Is there a gap in a qubit chain with the moves 0011 ↔ 1010, 0101 ↔ 1001 and 0111 ↔ 1101?

Each site of an infinite chain has the states |0⟩, |1⟩, and H = Σhᵢ, where hᵢ acts on 4 consecutive sites as P₁ + P₂ + P₃ + P₄, with orthogonal projectors on
P₁: |0011⟩ − 2|1010⟩
P₂: 2|0101⟩ − |1001⟩
P₃: 3|0111⟩ − 2|1101⟩
P₄: the span of |0010⟩, |0100⟩, |1100⟩
Bound Δ, the infimum of the positive spectrum over all finite defects and domain walls between zero-energy states.

All bounds are rounded outwards (lower ones down, upper ones up). The percentage width comes from the printed bounds, as does the percentage after “at least”, which is rounded down.

The moves conserve the count N(1). Up to period 3, the repeating patterns on which no term acts are 0 and 1.

Upper bounds. H maps a finite defect in such patterns only to other shapes and positions of it, and any positive level among these is at least Δ (z is the Bloch phase per step, tried at ±1). A search of hundreds of defects for low levels gave these examples:
- …000 11 000…, …000 101 000… and …000 1001 000… form a closed class, which stays in place. On it 5H = [[6,−2,0], [−2,18,−2], [0,−2,21]]. Here the lowest level is at most 1.134, a root of 25x³ − 225x² + 604x − 432.
- …111 000… cannot move. On it H = 1.
- …111 0 111… only hops, in steps of 2. On it 13H = 13 − 6z − 6z⁻¹. At z = 1 this is 1/13.

On 5 sites, h₁+h₂ splits the strings on which it acts into connected classes. Those with the lowest nonzero levels are:
00010 (and 4 more with this spectrum): 1
00011 01010 10010: [[1,−2,0], [−2,8,−2], [0,−2,6]]/5, characteristic polynomial (x − 1)(25x² − 50x + 4), eigenvalues (5 − √21)/5, 1, (5 + √21)/5
00110 10100: [[1,−2], [−2,9]]/5, characteristic polynomial 5x² − 10x + 1, eigenvalues (5 − 2√5)/5, (5 + 2√5)/5
00111 01101 10101 11001: [[58,−30,−26,0], [−30,20,0,0], [−26,0,104,−26], [0,0,−26,78]]/65, characteristic polynomial 325x⁴ − 1300x³ + 1632x² − 664x + 16, eigenvalues 0.0257, 0.829, 1.17, 1.97
01011 01110 10011 11010: [[52,0,−26,0], [0,45,0,−30], [−26,0,26,−26], [0,−30,−26,72]]/65, characteristic polynomial x(x − 1)(325x² − 650x + 232), eigenvalues 0, (65 − √1209)/65, 1, (65 + √1209)/65

On 7 sites, h₁+h₂+h₃+h₄ has these lowest classes:
0000011 0001010 0010010: [[1,−2,0], [−2,13,−2], [0,−2,16]]/5, characteristic polynomial 25x³ − 150x² + 229x − 28, eigenvalues 0.134, 2.46, 3.41
the 9 strings connected to 0000111: eigenvalues 0.139, 1.06, 1.16, 1.57, …
the 10 strings connected to 0001011: eigenvalues 0.137, 0.496, 1.11, 1.37, …
the 13 strings connected to 0001111: eigenvalues 0.110, 0.429, 0.879, 1.08, …
0010110 0011100 0100110 0110100 1000110 1010100 1100100: [[117,0,−26,0,0,0,0], [0,123,0,−30,0,−26,0], [−26,0,91,−26,0,0,0], [0,−30,−26,137,0,0,0], [0,0,0,0,13,−26,0], [0,−26,0,0,−26,221,−26], [0,0,0,0,0,−26,208]]/65, eigenvalues 0.148, 1.01, 1.54, 2.01, …
the 12 strings connected to 0010111: eigenvalues 0.130, 0.721, 0.861, 1.14, …
0011110 0110110 1010110 1011100 1100110 1110100: [[58,−30,−26,0,0,0], [−30,20,0,0,0,0], [−26,0,104,0,−26,0], [0,0,0,110,0,−30], [0,0,−26,0,91,−26], [0,0,0,−30,−26,137]]/65, eigenvalues 0.0259, 0.843, 1.14, 1.48, …
the 9 strings connected to 0011111: eigenvalues 0.0919, 0.455, 0.598, 1.04, …
the 9 strings connected to 0101111: eigenvalues 0.0340, 0.236, 0.511, 0.766, …

Lower bounds. Let εₘ be the least nonzero level of m consecutive terms with open ends. Terms more than 3 apart commute, so their products are ≥ 0, and ‖h‖ ≤ 1. Squaring the block and adding its translates, as Knabe did, then gives Δ ≥ (mεₘ − 3²)/(m − 3), which no length below makes positive. More flexibly, a semidefinite program makes Σᵢⱼhᵢhⱼ/(m − |i − j|) − γΣhᵢ/m + Y⊗1 − 1⊗Y ≥ 0 on the block, where Y acts on the excited states of m − 1 terms, within each class of strings that they connect. Over all translates Y cancels and only distant products are missing, so H² ≥ γH and Δ ≥ γ.
m | largest matrix | εₘ ≥ | in the class of | unknowns in Y | γ | seconds
4 | 13 | 0.0259 | 0011110 | 136 | fails (≈ −0.18) | 0.1
5 | 23 | 0.0343 | 01011110 | 472 | 0.0769230 | 0.5
6 | 45 | 0.0919 | 001111110 | – | not run | 0.07
7 | 83 | 0.0932 | 0101111110 | – | not run | 0.2
8 | 163 | 0.0893 | 00111111111 | – | not run | 0.2

What mattered at m = 5. Each version of that inequality is limited by a worst block state (uncertified), whose products at distance 0, 1, … add up to about the best γ, in units of its energy. With Y = 0 it has 47, <1, 1, 52, ≈0% of its energy on successive terms, whereas Y forces equal shares.
version | % of its energy in the leading parts of h | products by distance | γ
Y = 0 | P₃: 59, P₄: 36, P₁: 3, P₂: 2 | 1.000, −0.082, 0.038, −2.155, ≈0 | none
no products beyond distance 3 | P₃: 93, P₁: 4, P₄: 2, P₂: 1 | 1.0000, −0.0215, −0.8345, −0.0672 | 0.07679
full | P₃: 100 | 1.0000, ≈0, −0.9231, ≈0, ≈0 | 0.0769230

So 0.0769230 ≤ Δ ≤ 1/13, a width of under 0.001% of the upper bound. The level ε₈ exceeds Δ by at least 16%.